The order of the low levels of two electrons on charges 1/2, 3/2 and 1/2 (isosceles triangle with apex angle 120°, R = 3 bohr)

Two electrons move in the continuum around fixed point charges: X(1) and X(3) are each a distance R from X(2), at an angle of 120°, where R = 3. In atomic units Ĥ = h₁ + h₂ + 1/r₁₂, with h = −∇²/2 − (1/2)/r_X(1) − (3/2)/r_X(2) − (1/2)/r_X(3). Energies omit the Coulomb energy among the centres, 2·(3/4)/3 + (1/4)/5.196 ≈ 0.548. The point group is C2v, with X(1) at (0, 2.60, −0.90), X(2) at (0, 0, 0.60) and X(3) at (0, −2.60, −0.90). Levels are numbered 1¹A₁, 2¹A₁, … in each sector. How much of their order can be proved?

Bounds are rounded outwards (lower ones down, upper ones up). Gaps come from the printed numbers.

The states of h below −0.149 are counted by the eigenvalues above 1 of its Birman–Schwinger kernel. Expanding that in 1518 Sturmians, with a bound on the rest, shows that eigenvalue number 31 is at most 0.948, so there are only 30: 13×a₁ + 7×b₂ + 7×b₁ + 3×a₂. Gaussian orbitals |i⟩ approximate those, and 5×a₁ + 3×b₂ + a₂ + 2×b₁ more allow for correlation. Bounds on their residuals prove h ≥ Σ eᵢ|i⟩⟨i| − 0.149(1 − P), where P projects on all 41. These are the main ones used below, with their radius about the centre of charge, their mean inverse distance from each kind of centre (which shows where they sit) and their e:

orbital | √⟨r²⟩ | ⟨1/r_X(1)⟩ | ⟨1/r_X(2)⟩ | e
1a₁ | 1.28 | 0.34 | 1.50 | −1.4604
1b₂ | 2.97 | 0.45 | 0.41 | −0.6680
2a₁ | 3.00 | 0.43 | 0.46 | −0.6507
1b₁ | 3.07 | 0.28 | 0.43 | −0.5496
3a₁ | 3.7 | 0.25 | 0.43 | −0.5136

Without repulsion a configuration has its bare energy, the sum of its e. A state with an electron outside P is only known to lie above −1.4604 − 0.149 = −1.6094, a ceiling on every bound from these orbitals. Bazley's projection restores part of the repulsion: by Cauchy–Schwarz, 1/r₁₂ is at least the operator that is (Q r₁₂ Q)⁻¹ on a set Q of configurations and 0 elsewhere, so that replacement lowers every level. Here Q holds all 1681 products, and the true Ĥ in the same space gives upper bounds (24 s). Each gap is relative to the level's distance below the one-electron ion at −1.460.

level | leading configuration (uncertified) | its bare energy | lower | upper | gap
1¹A₁ | (1a₁)² 85% | −1.4604 − 1.4604 = −2.9208 | −2.177 | −2.133 | 6.5%
1³B₂ | 1a₁ 1b₂ 91% | −1.4604 − 0.6680 = −2.1284 | −1.797 | −1.792 | 1.5%
1³A₁ | 1a₁ 2a₁ 89% | −1.4604 − 0.6507 = −2.1111 | −1.795 | −1.790 | 1.5%
1¹B₂ | 1a₁ 1b₂ 84% | −1.4604 − 0.6680 = −2.1284 | −1.775 | −1.769 | 1.9%
2¹A₁ | 1a₁ 2a₁ 68% | −1.4604 − 0.6507 = −2.1111 | −1.747 | −1.730 | 6.3%
1³B₁ | 1a₁ 1b₁ 78% | −1.4604 − 0.5496 = −2.0100 | −1.687 | −1.683 | 1.8%
2³A₁ | 1a₁ 3a₁ 76% | −1.4604 − 0.5136 = −1.9740 | −1.674 | −1.670 | 1.9%
1¹B₁ | 1a₁ 1b₁ 66% | −1.4604 − 0.5496 = −2.0100 | −1.672 | −1.667 | 2.4%
3¹A₁ | 1a₁ 3a₁ 59% | −1.4604 − 0.5136 = −1.9740 | −1.657 | −1.650 | 3.7%

The same calculation puts every other level at −1.611 or above, so exactly 5·1 + 4·3 = 17 states lie lower, counting each level's spin and spatial degeneracy. The proved order is 1¹A₁ < {1³B₂, 1³A₁} < 1¹B₂ < 2¹A₁ < 1³B₁ < {2³A₁, 1¹B₁} < 3¹A₁, with overlapping enclosures in braces.

Separate Temple–Lehmann bounds with correlated Gaussians narrow 1¹A₁ to [−2.13944662, −2.13944356], 1³B₂ to [−1.7938749, −1.7938565] and 1³A₁ to [−1.7915143, −1.7914741]. That sharpens the order to 1¹A₁ < 1³B₂ < 1³A₁ < 1¹B₂ < 2¹A₁ < 1³B₁ < {2³A₁, 1¹B₁} < 3¹A₁.

Where one configuration makes up at least half of both a triplet and a singlet of the same symmetry, the best of these enclosures test Hund's rule. The means are those of the pure configuration in each spin:

configuration | levels | ⟨r₁₂⟩ | ⟨1/r₁₂⟩ | singlet − triplet | lower level
1a₁ 1b₂ | 1³B₂, 1¹B₂ | 3.16, 2.93 | 0.369, 0.431 | [0.0188565, 0.0248749] | triplet
1a₁ 2a₁ | 1³A₁, 2¹A₁ | 3.28, 3.11 | 0.354, 0.443 | [0.0444741, 0.0615143] | triplet
1a₁ 1b₁ | 1³B₁, 1¹B₁ | 3.14, 2.91 | 0.380, 0.449 | [0.011, 0.020] | triplet
1a₁ 3a₁ | 2³A₁, 3¹A₁ | 3.40, 3.26 | 0.349, 0.422 | [0.013, 0.024] | triplet